Rabi model: which of two sectors lies lower

A doublet (σz = ±1, σ₊ = σ₋† = |↑⟩⟨↓|) couples to an untruncated oscillator a. In units of a's quantum,
H = a†a + 0.5σz + 0.6(a + a†)(σ₊ + σ₋).
E₁ is the lowest energy among the states that H connects to |0,↓⟩ (no quanta), and E₂ the same for |0,↑⟩. Enclose E₂ − E₁.

Bounds, which may include a small safety margin, are rounded outwards (lower ones down, upper ones up), and pivots are rounded down. Gaps come from the printed numbers.

First sector. aσ₊ annihilates |0,↓⟩, and a†σ₊ and a†σ₋ alternately generate |0,↓⟩, |1,↑⟩, |2,↓⟩, |3,↑⟩, |4,↓⟩, …. In this chain d(n) = ⟨n|H|n⟩ and β(n) = ⟨n−1|H|n⟩², counting sites from 0.
|2j,↓⟩: d(2j) = 2j − 0.5, β(2j) = 0.36(2j).
|2j+1,↑⟩: d(2j+1) = (2j+1) + 0.5 = 2j + 1.5, β(2j+1) = 0.36(2j+1).
Thus d = −0.5, 1.5, 1.5, 3.5, 3.5, 5.5, 5.5, 7.5, … and β = 0, 0.36, 0.72, 1.08, 1.44, 1.8, 2.16, 2.52, ….

Second sector. aσ₋ annihilates |0,↑⟩, and a†σ₋ and a†σ₊ alternately generate |0,↑⟩, |1,↓⟩, |2,↑⟩, |3,↓⟩, |4,↑⟩, ….
|2j,↑⟩: d(2j) = 2j + 0.5, β(2j) = 0.36(2j).
|2j+1,↓⟩: d(2j+1) = (2j+1) − 0.5 = 2j + 0.5, β(2j+1) = 0.36(2j+1).
Thus d = 0.5, 0.5, 2.5, 2.5, 4.5, 4.5, 6.5, 6.5, … and β = 0, 0.36, 0.72, 1.08, 1.44, 1.8, 2.16, 2.52, ….

In the first sector, ψ = (50, −16, 7, −2) has Σψ² = 2809 and Σdψ² = −1250 + 384 + 73.5 + 14 = −778.5, and the links subtract 2(800√0.36 + 112√0.72 + 14√1.08) ≥ 1179.1, so ⟨H⟩ ≤ (−778.5 − 1179.1)/2809 ≤ −0.696. For any weight q > 0, a link can lower the energy by at most qψ(n)² + (β/q)ψ(n−1)², by a completed square. So H ≥ diag R, with R(n) = d(n) − q(n) − β(n+1)/q(n+1) and q(0) = 0. In the second sector, q(2j) = 0.75(2j) and q(2j+1) = 0.75(2j+1) give
R(2j) = 2j + 0.5 − 0.75(2j) − 0.48 = 0.5j + 0.02,
R(2j+1) = 2j + 0.5 − 0.75(2j+1) − 0.48 = 0.5j − 0.73.
Beyond site 3, R(n) ≥ R(5) = 0.27 ≥ x = −0.277, so there the pivots of H − x, eliminated inwards by p(n) = d(n) − x − β(n+1)/p(n+1), are at least q(n). From q(4) = 3, rounding down:
p(3): 2.777 − 1.44/3 → 2.297
p(2): 2.777 − 1.08/2.297 → 2.306
p(1): 0.777 − 0.72/2.306 → 0.464
p(0): 0.777 − 0.36/0.464 → 0.001
All are positive, so E₂ ≥ −0.277 > −0.696 ≥ E₁.

Conversely, for E₂, ψ = (16, −20, 7, −3) has Σψ² = 714 and Σdψ² = 128 + 200 + 122.5 + 22.5 = 473, and the links subtract 2(320√0.36 + 140√0.72 + 21√1.08) ≥ 665.23, so ⟨H⟩ ≤ (473 − 665.23)/714 ≤ −0.269. For E₁, q(2j) = 0.9(2j) and q(2j+1) = 0.9(2j+1) give
R(2j) = 2j − 0.5 − 0.9(2j) − 0.4 = 0.2j − 0.9,
R(2j+1) = 2j + 1.5 − 0.9(2j+1) − 0.4 = 0.2j + 0.2.
Beyond site 3, R(n) ≥ R(4) = −0.5 ≥ x = −0.699, and from q(4) = 3.6:
p(3): 4.199 − 1.44/3.6 → 3.799
p(2): 2.199 − 1.08/3.799 → 1.914
p(1): 2.199 − 0.72/1.914 → 1.822
p(0): 0.199 − 0.36/1.822 → 0.001
Hence 0.419 ≤ E₂ − E₁ ≤ −0.269 + 0.699 = 0.43.

With more digits, and the two gaps' sum relative to the splitting of about 0.424:
last site kept | E₁ | E₂ | both gaps/splitting | decided | time
1 | [−0.701, −0.666] | [−0.39, −0.09] | 0.79 | yes | 5 ms
2 | [−0.7001, −0.6930] | [−0.277, −0.245] | 0.092 | yes | 7 ms
3 | [−0.69766, −0.69715] | [−0.2762, −0.2700] | 0.016 | yes | 7 ms
4 | [−0.697628, −0.697577] | [−0.27399, −0.27353] | 0.0012 | yes | 7 ms
6 | [−0.69761533, −0.69761515] | [−0.2739110, −0.2739086] | 6.1e-6 | yes | 8 ms
So 0.4237041 ≤ E₂ − E₁ ≤ 0.4237068 from the last row, against 1 without the coupling. The last row's upper states have ⟨a†a⟩ ≈ 0.138 and ⟨σz⟩ ≈ −0.805, against ⟨a†a⟩ ≈ 0.764 and ⟨σz⟩ ≈ −0.164 (uncertified).

With the couplings scaled by λ:
λ | E₂ − E₁
0.25 | [0.850, 0.851]
0.5 | [0.702, 0.703]
0.75 | [0.559, 0.560]
1 | [0.423, 0.424]
1.25 | [0.299, 0.300]
1.5 | [0.194, 0.195]
2 | [0.0595, 0.0596]